Temple's inequality for a Hulthén potential with exponential terms

(a) A particle in three dimensions has H = −∇² + V with V = −2/(e^r − 1) − 2e^(−r) − 10e^(−2r) (ħ²/2m = 1). E₀ is its lowest energy. Enclose E₀ from the mean and variance of H in simple states, with a proved bound on the next level.
(b) As in (a), with V = −4/(e^r − 1) − 2e^(−r) − 10e^(−2r).

Bounds are rounded outwards (lower ones down, upper ones up), and ρ is rounded down. Gaps and percentages come from the rounded numbers as printed.

(a) The ground state has no node, so work among s states. On u = rψ, with u(0) = 0, H acts as −u″ + Vu. Put z = 1 − e^(−r) ∈ (0, 1), so that z′ = 1 − z and V = −2/z − 10 + 22z − 10z².

Let E₁ be the bottom of the rest of the spectrum in this sector. The Hulthén potential V₀ = −28/(5z) has levels eₙ = −(28/5 + (n + 1)²)²/(2n + 2)² while (n + 1)² < 28/5, and a continuum from −28/5. Since
  z(V − V₀ − 28/5) = 18/5 − 78z/5 + 22z² − 10z³ = 10(1 − z)(z − 3/5)² ≥ 0
min–max gives E₁ ≥ −144/25 + 28/5 = −4/25.

If E₁ ≥ ρ, then (H − E₀)(H − ρ) ≥ 0, so a state of mean energy η < ρ and variance σ² gives Temple's bounds η − σ²/(ρ − η) ≤ E₀ ≤ η. Take ρ = −1/4.

For u = φ = z e^(−r), (H + 14)u = (1/z + 22z − 10z²)φ. Averaging over the normalized φ², ⟨zⁿ⁺¹⟩/⟨zⁿ⟩ = (n + 3)/(n + 5), so ⟨1/z²⟩ = 6, ⟨1/z⟩ = 2, ⟨z⟩ = 3/5, ⟨z²⟩ = 2/5, ⟨z³⟩ = 2/7 and ⟨z⁴⟩ = 3/14. Then
  (u, (H + 14)u) = ⟨1/z + 22z − 10z²⟩ = 2 + 66/5 − 4 = 56/5
  ‖(H + 14)u‖² = ⟨1/z² + 44 − 20z + 484z² − 440z³ + 100z⁴⟩ = 6 + 44 − 12 + 968/5 − 880/7 + 150/7 = 4456/35
so η = −14 + 56/5 = −14/5 and σ² = 4456/35 − (56/5)² = 328/175. Thus E₀ ≥ −14/5 − (328/175)/(−1/4 + 14/5) = −1262/357 > −3.54.

So −3.54 ≤ E₀ ≤ −2.80, a gap of 23% of the binding energy. Numerically (uncertified) E₀ ≈ −3.166. On the same scale the lower bound misses it by 12%, and the upper by 12%. By Eckart's inequality this state has a squared overlap of at least (ρ − η)/(ρ − E₀) ≥ (51/20)/(−1/4 + 3.54) ≥ 0.77 with the true one.

(b) Put z = 1 − e^(−r) ∈ (0, 1), so that z′ = 1 − z and V = −4/z − 8 + 22z − 10z².

The Hulthén potential V₀ = −38/(5z) has levels eₙ = −(38/5 + (n + 1)²)²/(2n + 2)² while (n + 1)² < 38/5, and a continuum from −38/5. Since
  z(V − V₀ − 38/5) = 18/5 − 78z/5 + 22z² − 10z³ = 10(1 − z)(z − 3/5)² ≥ 0
min–max gives E₁ ≥ −841/100 + 38/5 = −81/100.

Take ρ = −1.

For u = φ = z e^(−2r), (H + 17)u = (1/z + 22z − 10z²)φ. Averaging over the normalized φ², ⟨zⁿ⁺¹⟩/⟨zⁿ⟩ = (n + 3)/(n + 7), so ⟨1/z²⟩ = 15, ⟨1/z⟩ = 3, ⟨z⟩ = 3/7, ⟨z²⟩ = 3/14, ⟨z³⟩ = 5/42 and ⟨z⁴⟩ = 1/14. Then
  (u, (H + 17)u) = ⟨1/z + 22z − 10z²⟩ = 3 + 66/7 − 15/7 = 72/7
  ‖(H + 17)u‖² = ⟨1/z² + 44 − 20z + 484z² − 440z³ + 100z⁴⟩ = 15 + 44 − 60/7 + 726/7 − 1100/21 + 50/7 = 2287/21
so η = −17 + 72/7 = −47/7 and σ² = 2287/21 − (72/7)² = 457/147. Thus E₀ ≥ −47/7 − (457/147)/(−1 + 47/7) = −871/120 > −7.26.

So −7.26 ≤ E₀ ≤ −6.71, a gap of 8.1% of the binding energy. Numerically (uncertified) E₀ ≈ −6.819. On the same scale the lower bound misses it by 6.5%, and the upper by 1.6%. With the numerical E₁ ≈ −0.3773 for ρ, this state would give about −7.205 (uncertified).